A sum of squares for a multi-spin Ising model in a transverse field on a tetrahedron

Each site has a spin ½ with Pauli matrices X, Y, Z, and a string is a product of these. Enclose the lowest eigenvalue E₀ of
  H = −3Z₁Z₂Z₃ − 3Z₁Z₂Z₄ − 3Z₁Z₃Z₄ − 3Z₂Z₃Z₄ − 4X₁ − 2X₂ − 4X₃ − 2X₄

Bounds are rounded outwards (lower ones down, upper ones up). Unless stated otherwise, percentages come from the rounded numbers as printed.

Giving each term its own lowest eigenvalue, E₀ ≥ −24. The aim is to write the energy as a constant plus squares A†A, whose means cannot be negative. H is unchanged by the site permutations (1 3) and (2 4). Average the ground state over the group that these generate, and write ≃ between operators that then have equal means. Then H ≃ −6Z₁Z₂Z₃ − 6Z₁Z₂Z₄ − 8X₁ − 4X₂. In A†A, two strings with real coefficients leave a cross term only if they commute, and a relative factor i reverses that. Take
  A₁ = 8 − 4Z₁Z₂Z₄ − 8X₄ − Z₃ − iY₄ − 3iZ₁Z₃Y₄ − 3iZ₂Z₃Y₄
    A₁†A₁ = 164 − 64Z₁Z₂Z₄ − 128X₄ − 16Z₃ + 8Z₁Z₂Z₃Z₄ + 8Z₁Z₂X₄ + 24Z₂Z₃X₄ + 24Z₁Z₃X₄ + 16Z₃X₄ − 16Z₄ − 48Z₁Z₃Z₄ − 48Z₂Z₃Z₄ + 6Z₁Z₃ + 6Z₂Z₃ + 18Z₁Z₂ ≃ 164 − 112Z₁Z₂Z₄ − 128X₂ − 16Z₁ + 8Z₁Z₂Z₃Z₄ + 32Z₁Z₂X₄ + 24Z₁X₂Z₃ + 16Z₁X₂ − 16Z₂ − 48Z₁Z₂Z₃ + 6Z₁Z₃ + 24Z₁Z₂
  A₂ = 8 − 3Z₁Z₃Z₄ − 2Z₂Z₃Z₄ − 5X₃ + iY₂ + iY₄ − iZ₁Y₂Z₃ + iZ₁Z₃Y₄ − Z₃Z₄
    A₂†A₂ = 107 − 48Z₁Z₃Z₄ − 32Z₂Z₃Z₄ − 80X₃ − 16Z₃Z₄ + 12Z₁Z₂ − 6Z₁Z₃X₄ − 6X₄ + 6Z₁ − 4X₂Z₃Z₄ − 4Z₂Z₃X₄ + 4Z₁X₂Z₄ − 4Z₁Z₂X₄ + 4Z₂ + 10Z₁Y₂Y₃ − 10Z₁Y₃Y₄ − 2Z₃X₄ − 2Z₁X₄ ≃ 107 − 48Z₁Z₂Z₃ − 32Z₁Z₂Z₄ − 80X₁ − 4Z₁Z₂ − 6Z₁X₂Z₃ − 6X₂ + 6Z₁ − 8Z₁Z₂X₄ + 4Z₂ − 4Z₁X₂
Let W = A₁†A₁ + 4A₂†A₂, and compare it with the energy term by term:
operator | coefficient in W | in 40H
Z₁Z₂Z₃ | −48 + 4·(−48) = −240 | −240
Z₁Z₂Z₄ | −112 + 4·(−32) = −240 | −240
X₁ | 4·(−80) = −320 | −320
X₂ | −128 + 4·(−6) = −152 | −160
Z₁ | −16 + 4·6 = 8 | 0
Z₁Z₂Z₃Z₄ | 8 | 0
Z₁Z₂X₄ | 32 + 4·(−8) = 0 | 0
Z₁X₂Z₃ | 24 + 4·(−6) = 0 | 0
Z₁X₂ | 16 + 4·(−4) = 0 | 0
Z₂ | −16 + 4·4 = 0 | 0
Z₁Z₃ | 6 | 0
Z₁Z₂ | 24 + 4·(−4) = 8 | 0
1 | 164 + 4·107 = 592 | 0
So 40H ≃ W − 592 − 8X₂ − 8Z₁ − 8Z₁Z₂Z₃Z₄ − 6Z₁Z₃ − 8Z₁Z₂. As ⟨W⟩ ≥ 0 and no string's mean exceeds 1 in size, E₀ ≥ (−592 − 8 − 8 − 8 − 6 − 8)/40 = −63/4 = −15.75.

For an upper bound, take these blocks side by side (unnormalized, with Z = 1 on ↑):
  7|↑↑⟩ + 2|↑↓⟩ + 2|↓↑⟩ + |↓↓⟩ on sites 1 and 3, with ⟨X₁⟩ = ⟨X₃⟩ = 16/29, ⟨Z₁⟩ = ⟨Z₃⟩ = 24/29, ⟨Z₁Z₃⟩ = 21/29
  7|↑↑⟩ + |↑↓⟩ + |↓↑⟩ on sites 2 and 4, with ⟨X₂⟩ = ⟨X₄⟩ = 14/51, ⟨Z₂⟩ = ⟨Z₄⟩ = 49/51, ⟨Z₂Z₄⟩ = 47/51
A term's mean is the product of its parts' means in the blocks. This gives ⟨H⟩ = −3·(21/29)·(49/51) − 3·(24/29)·(47/51) − 3·(21/29)·(49/51) − 3·(47/51)·(24/29) − 4·(16/29) − 2·(14/51) − 4·(16/29) − 2·(14/51) ≤ −14.2623.

Hence −15.75 ≤ E₀ ≤ −14.2623, a gap of 10% of the trial energy's depth below the spectrum's mean (at 0). Numerically (uncertified) E₀ ≈ −14.7937, so the lower bound has 64% of the slack. Of the unrounded lower bound's slack in the ground state, in shares rounded to add up, the squares in turn hold 17%, 41%, and the leftover terms 42%.